Stacking of close-packed layers, with J₁, J₂, J₃ and K

An infinite stack of close-packed layers has each layer in position A, B or C, unlike the one below. Let σᵢ = +1 if the step to layer i is A→B, B→C or C→A, and −1 otherwise. The energy is the sum over i of w = −J₁σᵢ₋₁σᵢ − J₂σᵢ₋₂σᵢ − J₃σᵢ₋₃σᵢ − Kσᵢ₋₅σᵢ₋₃σᵢ₋₂σᵢ. Bound the least energy per layer, E₀, over all sequences, for (J₁, J₂, J₃, K) = (2, −1, 1, −2) and (−1, −2, 1, −3).

Call a layer h if its two neighbours have the same position, and c otherwise. Then σ changes sign exactly at the h layers, so the letters fix every term. A sequence is a walk v → v′ on 16 states, the last four symbols, and w(x) is the cost of appending x. For any function u, u(v′) − u(v) telescopes, so E₀ ≥ min [w + u(v′) − u(v)] over all steps. Any cycle's mean cost is an upper bound, and the best u reaches the minimum mean cycle.

For (2, −1, 1, −2), no step is cheaper than appending c to cchh, so E₀ ≥ −2 − 1 − 1 − 2 = −6. Howard's policy iteration chooses one step p from each state, at first the cheapest. It keeps the best cycle, reroutes the states that miss it, and solves u(v) = w − (cycle mean) + u(v′) along p. The next round takes the steps of least w + u(v′). The table gives each round's p, after rerouting, and its u.

v | w(c) | w(h) | p₁ | u₁ | p₂ | u₂ | p₃ | u₃ | p₄ | u₄ | p₅ | u₅
cccc | 0 | 0 | c | 0 | h | 4/3 | h | 0 | h | 0 | h | 0
ccch | −4 | 4 | c | −16 | c | 0 | c | −2 | c | −16/7 | c | −16/7
cchc | 2 | −2 | h | −12 | h | 8/3 | h | 0 | h | −4/7 | h | −4/7
cchh | −6 | 6 | c | −12 | c | −2 | c | −6 | c | −30/7 | c | −30/7
chcc | −4 | 4 | c | −8 | c | 8/3 | c | −4 | c | −24/7 | c | −24/7
chch | 0 | 0 | c | −10 | c | 10/3 | h | 0 | c | −6/7 | c | −6/7
chhc | −2 | 2 | c | −6 | h | 8/3 | h | −2 | h | −4/7 | h | −4/7
chhh | −2 | 2 | c | −18 | h | −8/3 | h | −6 | h | −4 | c | −30/7
hccc | −4 | 4 | c | −4 | h | 16/3 | c | −2 | c | −12/7 | c | −12/7
hcch | 0 | 0 | c | −12 | c | 4 | h | −4 | h | −2 | h | −2
hchc | −2 | 2 | c | −10 | c | 2 | c | −4 | c | −22/7 | c | −22/7
hchh | −2 | 2 | c | −8 | h | 2/3 | h | −2 | h | 2/7 | c | −2/7
hhcc | 0 | 0 | c | −4 | h | 16/3 | h | −2 | h | 2/7 | h | 2/7
hhch | −4 | 4 | c | −14 | c | −2/3 | c | −6 | c | −34/7 | c | −34/7
hhhc | 2 | −2 | h | −16 | h | −4/3 | h | −6 | h | −32/7 | h | −32/7
hhhh | −6 | 6 | c | −22 | c | −6 | c | −10 | c | −58/7 | c | −58/7

Gaps are relative to the full range of the energy per layer, from the minimum to the maximum mean cycle, 58/7.
Round 1: repeating (c) = 3C gives E₀ ≤ 0. The worst step, cccc → ccch, gives E₀ ≥ −16, a gap of 193%.
Round 2: repeating (chccch) = 18R gives E₀ ≤ −4/3. The worst step, hccc → cccc, gives E₀ ≥ −4 + 4/3 − 16/3 = −8, a gap of 80%.
Round 3: repeating (hchhhhchcccc) = 36R gives E₀ ≤ −2. The worst step, chch → hchc, gives E₀ ≥ −4, a gap of 24%.
Round 4: repeating (hchcccc) = 7H gives E₀ ≤ −16/7. The worst step, hchh → chhc, gives E₀ ≥ −2 − 4/7 − 2/7 = −20/7, a gap of 6.9%.
Round 5: repeating (hchcccc) = 7H gives E₀ ≤ −16/7. Take u = u₅. Then no excess Δ = w + u(v′) − u(v) + 16/7 is negative:

v | u | Δ(c) | Δ(h)
cccc | 0 | 16/7 | 0
ccch | −16/7 | 0 | 30/7
cchc | −4/7 | 10/7 | 0
cchh | −30/7 | 0 | 58/7
chcc | −24/7 | 0 | 54/7
chch | −6/7 | 0 | 20/7
chhc | −4/7 | 8/7 | 0
chhh | −30/7 | 0 | 2/7
hccc | −12/7 | 0 | 40/7
hcch | −2 | 26/7 | 0
hchc | −22/7 | 0 | 46/7
hchh | −2/7 | 0 | 2/7
hhcc | 2/7 | 2/7 | 0
hhch | −34/7 | 0 | 76/7
hhhc | −32/7 | 64/7 | 0
hhhh | −58/7 | 0 | 58/7

Δ vanishes along chch → hchc → chcc → hccc → cccc → ccch → cchc → chch, which repeats (cccchch), the polytype 7H with layers ABCABCB, so E₀ = (J₂ + J₃ + 5K − 3J₁)/7 = −16/7. No other cycle ties. A cheapest fault, …(cccchch) cccchcccchch (cccchch)…, pays 10/7 on cchc → chcc. Now vary J₂ alone. As E₀ is concave, certificates at the crossings and limits (not shown) prove the whole table.

a ground state | E₀ | range
(ch) = 4H | 2 + J₂ | J₂ ≤ −29/6
(cccchch) = 7H | (J₂ − 15)/7 | −29/6 ≤ J₂ ≤ −1/6
(cccch) = 10H | (−11 − J₂)/5 | −1/6 ≤ J₂ ≤ 3/2
(c) = 3C | −1 − J₂ | J₂ ≥ 3/2

For (−1, −2, 1, −3), no step is cheaper than appending h to cchc, so E₀ ≥ −1 − 2 − 1 − 3 = −7.

v | w(c) | w(h) | p₁ | u₁
cccc | 5 | −5 | h | −6
ccch | −3 | 3 | c | −4
cchc | 7 | −7 | h | −4
cchh | −5 | 5 | c | 2
chcc | −1 | 1 | c | −2
chch | 3 | −3 | h | 0
chhc | 1 | −1 | h | 4
chhh | 1 | −1 | h | −2
hccc | −1 | 1 | c | −4
hcch | 3 | −3 | h | 2
hchc | 1 | −1 | h | 2
hchh | 1 | −1 | h | 0
hhcc | 5 | −5 | h | 0
hhch | −3 | 3 | c | 2
hhhc | 7 | −7 | h | −2
hhhh | −5 | 5 | c | −4

Round 1: repeating (hhhchch) = 14H gives E₀ ≤ −3. Take u = u₁. Then no excess Δ = w + u(v′) − u(v) + 3 is negative:

v | u | Δ(c) | Δ(h)
cccc | −6 | 8 | 0
ccch | −4 | 0 | 12
cchc | −4 | 12 | 0
cchh | 2 | 0 | 4
chcc | −2 | 0 | 8
chch | 0 | 8 | 0
chhc | 4 | 0 | 0
chhh | −2 | 4 | 0
hccc | −4 | 0 | 4
hcch | 2 | 0 | 0
hchc | 2 | 0 | 0
hchh | 0 | 8 | 0
hhcc | 0 | 4 | 0
hhch | 2 | 0 | 4
hhhc | −2 | 12 | 0
hhhh | −4 | 0 | 8

Δ vanishes along cchh → chhc → hhcc → hcch → cchh, which repeats (cchh), the polytype 12R with layers ABCACABCBCAB, so E₀ = K = −3. Other cycles, such as (chchhhh) = 14H and (cccchchhhhch) = 36R, have no excess either. In all, 17 steps on 16 states lie on such cycles. The largest eigenvalue of their adjacency matrix is the root 1.0777 of x¹² − x⁵ − 1, whose logarithm, 0.075, is the residual entropy per layer. Now vary J₂ alone.

a ground state | E₀ | range
(ch) = 4H | 3 + J₂ | J₂ ≤ −8
(chchh) = 10H | (3J₂ − 1)/5 | −8 ≤ J₂ ≤ −11/2
(chchhhh) = 14H | (J₂ − 19)/7 | −11/2 ≤ J₂ ≤ −2
(cchh) = 12R | −3 | −2 ≤ J₂ ≤ 2
(chhhh) = 15R | (−13 − J₂)/5 | 2 ≤ J₂ ≤ 7
(c) = 3C | 3 − J₂ | J₂ ≥ 7